Extended Bose–Hubbard model on the simple orthorhombic lattice at fixed chemical potential: moment bootstrap

Each site of the infinite simple orthorhombic lattice holds any number of bosons, n = b†b. A site has 2 a-axis bonds, 2 b-axis bonds and 2 c-axis bonds.
H = −Σ_a-axis (b_i†b_j + h.c.) − ½ Σ_b-axis (b_i†b_j + h.c.) − 3 Σ_c-axis (b_i†b_j + h.c.) + Σ_a-axis n_i n_j + ½ Σ_b-axis n_i n_j + 3 Σ_c-axis n_i n_j + 10 Σ n_i(n_i − 1) − 18 Σ n_i.
Bound e, the lowest energy per site over all particle numbers.

Bounds and proved ranges are rounded outwards (lower ends down, upper ends up). Gaps come from the rounded bounds.

For a first lower bound, dropping (b_i − b_j)†(b_i − b_j) ≥ 0 and n_i n_j ≥ 0 from every bond leaves 10n(n − 1) − 27n on each site. For n = 0, 1, 2, … this convex function starts 0, −27, −34, −21, 12, so e ≥ −34.

Trial states give the upper bounds −16.80 from a mean-field product with ⟨n⟩ = 1.15 and |⟨b⟩| = 0.94; −17.16 from a product of clusters of 4 sites.

The bootstrap works with the moments of a large periodic lattice's ground state, which stays a ground state when averaged over the space group, complex conjugation and the global phase. Let 1 be a neighbour of site 0 across an a-axis bond, 2 be a neighbour across a b-axis bond and 3 be a neighbour across a c-axis bond, and average over the choices. Then
e = −18⟨n⟩ + 10⟨b†²b²⟩ − 2⟨b₀†b₁⟩ − ⟨b₀†b₂⟩ − 6⟨b₀†b₃⟩ + ⟨n₀n₁⟩ + ½⟨n₀n₂⟩ + 3⟨n₀n₃⟩.
Minimizing this under constraints that the ground state obeys gives a lower bound. For any operators O, the matrix ⟨O†O′⟩ is positive (positivity), and ⟨[H, O]⟩ = 0 (stationarity). As no O can lower the energy, the matrix G(O, O′) = ½⟨O†[H, O′] + O′†[H, O]⟩ is positive too (stability). For example,
G(b, b) = 18⟨n⟩ − 20⟨b†²b²⟩ + 2⟨b₀†b₁⟩ + ⟨b₀†b₂⟩ + 6⟨b₀†b₃⟩ − 2⟨n₀n₁⟩ − ⟨n₀n₂⟩ − 6⟨n₀n₃⟩
G(b†, b†) = −18 + 31⟨n⟩ + 20⟨b†²b²⟩ − 2⟨b₀†b₁⟩ − ⟨b₀†b₂⟩ − 6⟨b₀†b₃⟩ + 2⟨n₀n₁⟩ + ⟨n₀n₂⟩ + 6⟨n₀n₃⟩
G(n, n) = 2⟨b₀†b₁⟩ + ⟨b₀†b₂⟩ + 6⟨b₀†b₃⟩
G(b², b²) = 16⟨b†²b²⟩ − 40⟨b†³b³⟩ + 4⟨b₀†²b₀b₁⟩ + 2⟨b₀†²b₀b₂⟩ + 12⟨b₀†²b₀b₃⟩ − 4⟨b₀†²b₁†b₀²b₁⟩ − 2⟨b₀†²b₂†b₀²b₂⟩ − 12⟨b₀†²b₃†b₀²b₃⟩
G(b†b², b†b²) = −2⟨b†²b²⟩ − 42⟨b†³b³⟩ − 20⟨b†⁴b⁴⟩ + 4⟨b₀†²b₀b₁⟩ + 2⟨b₀†²b₀b₂⟩ + 12⟨b₀†²b₀b₃⟩ − 2⟨b₀†²b₁†b₀²b₁⟩ − ⟨b₀†²b₂†b₀²b₂⟩ − 6⟨b₀†²b₃†b₀²b₃⟩ + 2⟨b₀†³b₀²b₁⟩ + ⟨b₀†³b₀²b₂⟩ + 6⟨b₀†³b₀²b₃⟩ − 2⟨b₀†³b₁†b₀³b₁⟩ − ⟨b₀†³b₂†b₀³b₂⟩ − 6⟨b₀†³b₃†b₀³b₃⟩
G(b†², b†²) = −32 + 212⟨n⟩ + 224⟨b†²b²⟩ + 40⟨b†³b³⟩ − 8⟨b₀†b₁⟩ − 4⟨b₀†b₂⟩ − 24⟨b₀†b₃⟩ + 16⟨n₀n₁⟩ + 8⟨n₀n₂⟩ + 48⟨n₀n₃⟩ − 4⟨b₀†²b₀b₁⟩ − 2⟨b₀†²b₀b₂⟩ − 12⟨b₀†²b₀b₃⟩ + 4⟨b₀†²b₁†b₀²b₁⟩ + 2⟨b₀†²b₂†b₀²b₂⟩ + 12⟨b₀†²b₃†b₀²b₃⟩
G(b, b†b²) = −2⟨b†²b²⟩ − 20⟨b†³b³⟩ + 2⟨b₀†²b₀b₁⟩ + ⟨b₀†²b₀b₂⟩ + 6⟨b₀†²b₀b₃⟩ − 2⟨b₀†²b₁†b₀²b₁⟩ − ⟨b₀†²b₂†b₀²b₂⟩ − 6⟨b₀†²b₃†b₀²b₃⟩

The first rung is positivity for the operators 1, b₀², b₀³, and b, b† and n on site 0 and its 6 neighbours. Later rungs add stationarity and stability, which grow with the moments in use, and these groups of operators with their adjoints (not counting any that the first rung has):
hops (12 operators): b_i†b_j, n_j on bonds at site 0
far (36 operators): b within two steps
cubics (62 operators): b_i, n_i b_i, n_i b_j, b_i†b_j² on the hops' bonds
pairs (25 operators): b_i², b_i b_j there
quartics (37 operators): b_i†²b_i², b_i†²b_i b_j, n_i n_j there
integers: ⟨O†(n₀ − m)(n₀ − m − 1)O′⟩ is positive, for m = 0…3 and O of degree 2 or less
Each dual certificate is checked in interval arithmetic. Its residual is controlled by a priori bounds ⟨b†ᵏbᵏ⟩ ≤ 2.4, 3.2, 3.2, 2.5, … for k = 1, 2, …, which follow from G(bᵏ, bᵏ) ≥ 0.

Each row keeps the earlier constraints. Where there was a choice, the first column shows the gap that each candidate would leave, and the best was taken. Gaps to −17.16 are relative to the size of the best trial state's hopping energy, which is 8.10.
gap if added | added | moments | largest matrix | e ≥ | gap | seconds (other candidates excluded)
– | first rung | 21 | 8 | −23.61 | 80% | 0.03
– | stationarity and stability | 73 | 8 | −23.61 | 80% | 0.03
hops 21%, far 80%, cubics 33%, pairs 80%, quartics 67%, integers 68% | hops | 361 | 20 | −18.83 | 21% | 0.2
far 20%, cubics 14%, pairs 16%, quartics 13%, integers 20% | quartics | 776 | 57 | −18.19 | 13% | 0.8
far 13%, cubics 12%, pairs 13%, integers 12% | cubics | 2459 | 57 | −18.10 | 12% | 20
far 8.8%, pairs 12%, integers 11% | far | 3763 | 57 | −17.87 | 8.8% | 56
pairs 8.8%, integers 8.6% | integers | 3763 | 57 | −17.86 | 8.6% | 50
– | pairs | 3763 | 57 | −17.86 | 8.6% | 64
The last rung has 195 stationarity equations. Its gap is 16% without stability, 14% without hops, 12% without cubics, 11% without far, 11% without quartics, 8.8% without integers, 8.8% without stationarity and still 8.6% without pairs.

Some optimal moments of the first and last rungs follow. They are uncertified, and quantities at an optimum use their unrounded values. Extremizing a moment on the last rung, with the energy held below the best trial state's, proves a range for it. A dash marks a first-rung moment that isn't in e, or a range that wasn't calculated.
moment | first rung | last rung | proved range
⟨n⟩ | 1.28 | 1.17 | 1.04 to 1.28
⟨b†²b²⟩ | 0.35 | 0.59 | 0.33 to 0.81
⟨b₀†b₁⟩ | 1.28 | 0.88 | 0.38 to 1.04
⟨b₀†b₂⟩ | 1.276 | 0.844 | –
⟨b₀†b₃⟩ | 1.276 | 0.974 | –
⟨n₀n₁⟩ | 1.628 | 1.311 | –
⟨b†³b³⟩ | – | 0.110 | –
At the last optimum, G(b, b†b²)² ≤ G(b, b) G(b†b², b†b²) reads 1.63² ≤ 6.28 × 3.39. The density is strictly between 1 and 2, which excludes a Mott insulator of integer filling. In all, −17.86 ≤ e ≤ −17.16. Fitted to the last rung's moments, the operator A ≈ b₀ + 0.99n₀b₀ − 0.23 Σ_a-axis b_j − 0.12 Σ_b-axis b_j − 0.64 Σ_c-axis b_j + 0.048n₀ Σ_a-axis b_j + 0.012n₀ Σ_b-axis b_j + 0.1n₀ Σ_c-axis b_j − 0.043 Σ_a-axis n_j b_j − 0.09 Σ_b-axis n_j b_j + 0.033 Σ_c-axis n_j b_j has ⟨A†A⟩ = 0.0036 before rounding, against 1.2 for its first term alone, so its square is a nearly tight constraint.

With stationarity, stability, hops, quartics and cubics added, at other chemical potentials:
coefficient of Σ n | e ≥ | trial state's e | ⟨n⟩
−8 | −8.18 | −7.39 | 0.64 to 0.97
−13 | −12.71 | −11.84 | 0.81 to 1.14
−23 | −24.38 | −23.37 | 1.17 to 1.49
−28 | −31.55 | −30.46 | 1.35 to 1.67